SU(4) electrons at fillings 1/3, 9/10 and 3/2 of a Landau level that is 90% n = 1 and 10% n = 0, near a weaker dielectric

Electrons with four degenerate flavours on the infinite plane are confined to a Landau level that is 90% n = 1 and 10% n = 0, with ν particles per flux quantum. Lengths are in magnetic lengths ℓ, and energies in e²/ℓ. A half-space with 0.25 times the host's permittivity begins at distance 0.8, which gives each unit charge an image 0.6. The pair potential is v(r) = 1/r + 0.6/√(r² + 2.56), with transform v̂(k) = 2π(1 + 0.6 exp(−1.6k))/k. The level's form factor is F = 1 − (9/20)x, with x = k². We bound ε, the least interaction energy per particle less the uniform mean field, over all flavour states, in this projected model.

Bounds are rounded outwards: lower ones and their terms down, and upper ones (the trial states' energies) up. Gaps and percentages come from the printed numbers.

The guiding centres Rⱼ have a structure factor s = ⟨|Σⱼ exp(ik·Rⱼ)|²⟩/N ≥ 0, averaged over angles and without the mean density's peak. Write x = k² and [f] = ∫s f exp(−x/2) dx. A particle has on average aₘ = 2ν − 2(−1)ᵐ + [Lₘ] ≥ 0 partners of relative angular momentum m, with Laguerre's Lₘ(x). Swapping a pair's flavours gives −(−1)ᵐ, so the SU(4) generators' structure factor, also nonnegative, has moments [Lₘ]′ = 15/2 − (5/4)aₘ for even m and −15/2 + (3/4)aₘ for odd m. With U = (1 − (9/20)x)² v̂/(4π), ε = ε₀ + [U]/2, where ε₀ = −½∫U exp(−x/2) dx = −0.561599, rounded down. Since s ≥ 0, any W ≤ U has [W] ≤ [U], and any Y ≥ 0 has [Y] ≥ 0. A certificate is a W whose moment the constraints bound from below. Interval arithmetic proves each inequality for all x > 0.

ν = 1/3.
W = 0.091L₀ + 0.014L₁ + 0.077L₂ + 0.009L₃ = 0.191 − 0.195x + 0.104x²/2 − 0.009x³/6 ≤ U

x | 0.5 | 1 | 2.5 | 4 | 7 | 9.5 | 15
U | 0.5069 | 0.1696 | 0.0052 | 0.1639 | 0.8812 | 1.747 | 4.274
W | 0.1063 | 0.0465 | 0.0051 | 0.1470 | 0.8595 | 1.745 | 3.904

So [W] = 0.29 − 0.382ν + 0.091a₀ + 0.014a₁ + 0.077a₂ + 0.009a₃, and ε ≥ −0.5616 + 0.0813 = −0.4803.

ν = 9/10.
W = 0.04896L₀ + 0.05129L₂ + 0.00032L₅ = 0.10057 − 0.10418x + 0.05449x²/2 − 0.0032x³/6 + 0.0016x⁴/24 − 0.00032x⁵/120 ≤ U

x | 0.5 | 1 | 2.4 | 4 | 7 | 10 | 16.8
U | 0.5069 | 0.1696 | 0.0022 | 0.1639 | 0.8812 | 1.944 | 5.254
W | 0.0552 | 0.0232 | 0.0021 | 0.1000 | 0.6386 | 1.650 | 5.253

So [W] = 0.19986 − 0.20114ν + 0.04896a₀ + 0.05129a₂ + 0.00032a₅, and ε ≥ −0.56160 + 0.00941 = −0.55219.

ν = 3/2. No short certificate was found that gains much.

Upper bounds come from Hartree–Fock states with full flavours and one partly filled. Uniform occupation f of a flavour gives its particles fε₀.

State | ν = 1/3 | ν = 9/10 | ν = 3/2
uniform occupation | −0.187 | −0.5054 | −0.4679
stripes | −0.404 (period 4.9) | −0.5296 (period 6.9) | −0.5239 (period 4.8)
triangular Wigner crystal | −0.430 | −0.5354 (of holes) | −0.5251
triangular crystal of 2-particle bubbles | −0.412 | −0.5187 (of holes) | −0.5266
triangular crystal of 3-particle bubbles | −0.367 | – | −0.5232

Optimized lower bounds follow, first from the pair constraints up to a given m, and last with one group of them left out.

Constraints | ν = 1/3 | ν = 9/10 | ν = 3/2 | Time
s ≥ 0 alone | −0.562 | −0.5616 | −0.5616 | –
m ≤ 1 | −0.562 | −0.5616 | −0.5616 | 0.06 s
m ≤ 3 | −0.481 | −0.5550 | −0.5616 | 0.09 s
m ≤ 5 | −0.481 | −0.5522 | −0.5616 | 0.1 s
m ≤ 7 | −0.481 | −0.5522 | −0.5616 | 0.1 s
m ≤ 11 | −0.480 | −0.5522 | −0.5616 | 0.2 s
m ≤ 15 | −0.480 | −0.5522 | −0.5616 | 0.2 s
m ≤ 19 | −0.480 | −0.5522 | −0.5616 | 0.3 s
m ≤ 18 without aₘ ≥ 0 | −0.562 | −0.5616 | −0.5616 | –
m ≤ 19 without the flavour channel | −0.480 | −0.5522 | −0.5616 | –

With gaps relative to the best trial energy:
At ν = 1/3, −0.480 ≤ ε ≤ −0.430 (12%); at maximal polarization, the pair constraints of the one partly filled flavour give ε ≥ −0.478.
At ν = 9/10, −0.55219 ≤ ε ≤ −0.5354 (3.1%); at maximal polarization, the pair constraints of the one partly filled flavour give ε ≥ −0.5364.
At ν = 3/2, −0.5616 ≤ ε ≤ −0.5266 (6.6%); at maximal polarization, the pair constraints of the one partly filled flavour give ε ≥ −0.5409.

The first amplitudes at the relaxations' optima are uncertified, and 0 means under 0.0005. They're left out for ν = 3/2.

m | 0 | 1 | 2 | 3 | 4 | 5 | 6 | 7
pseudopotential Vₘ | 0.841 | 0.631 | 0.602 | 0.462 | 0.398 | 0.356 | 0.325 | 0.301
ν = 1/3: aₘ with pair constraints | 0 | 0 | 0 | 0 | 0.49 | 5.36 | 0.12 | 0
in the best trial state | 0 | 0.28 | 0 | 1.40 | 0 | 2.08 | 0 | 1.52
ν = 9/10: aₘ with pair constraints | 0 | 3.48 | 0 | 2.35 | 3.23 | 0 | 1.43 | 5.47
in the best trial state | 0 | 3.56 | 0 | 3.56 | 0 | 3.56 | 0 | 3.56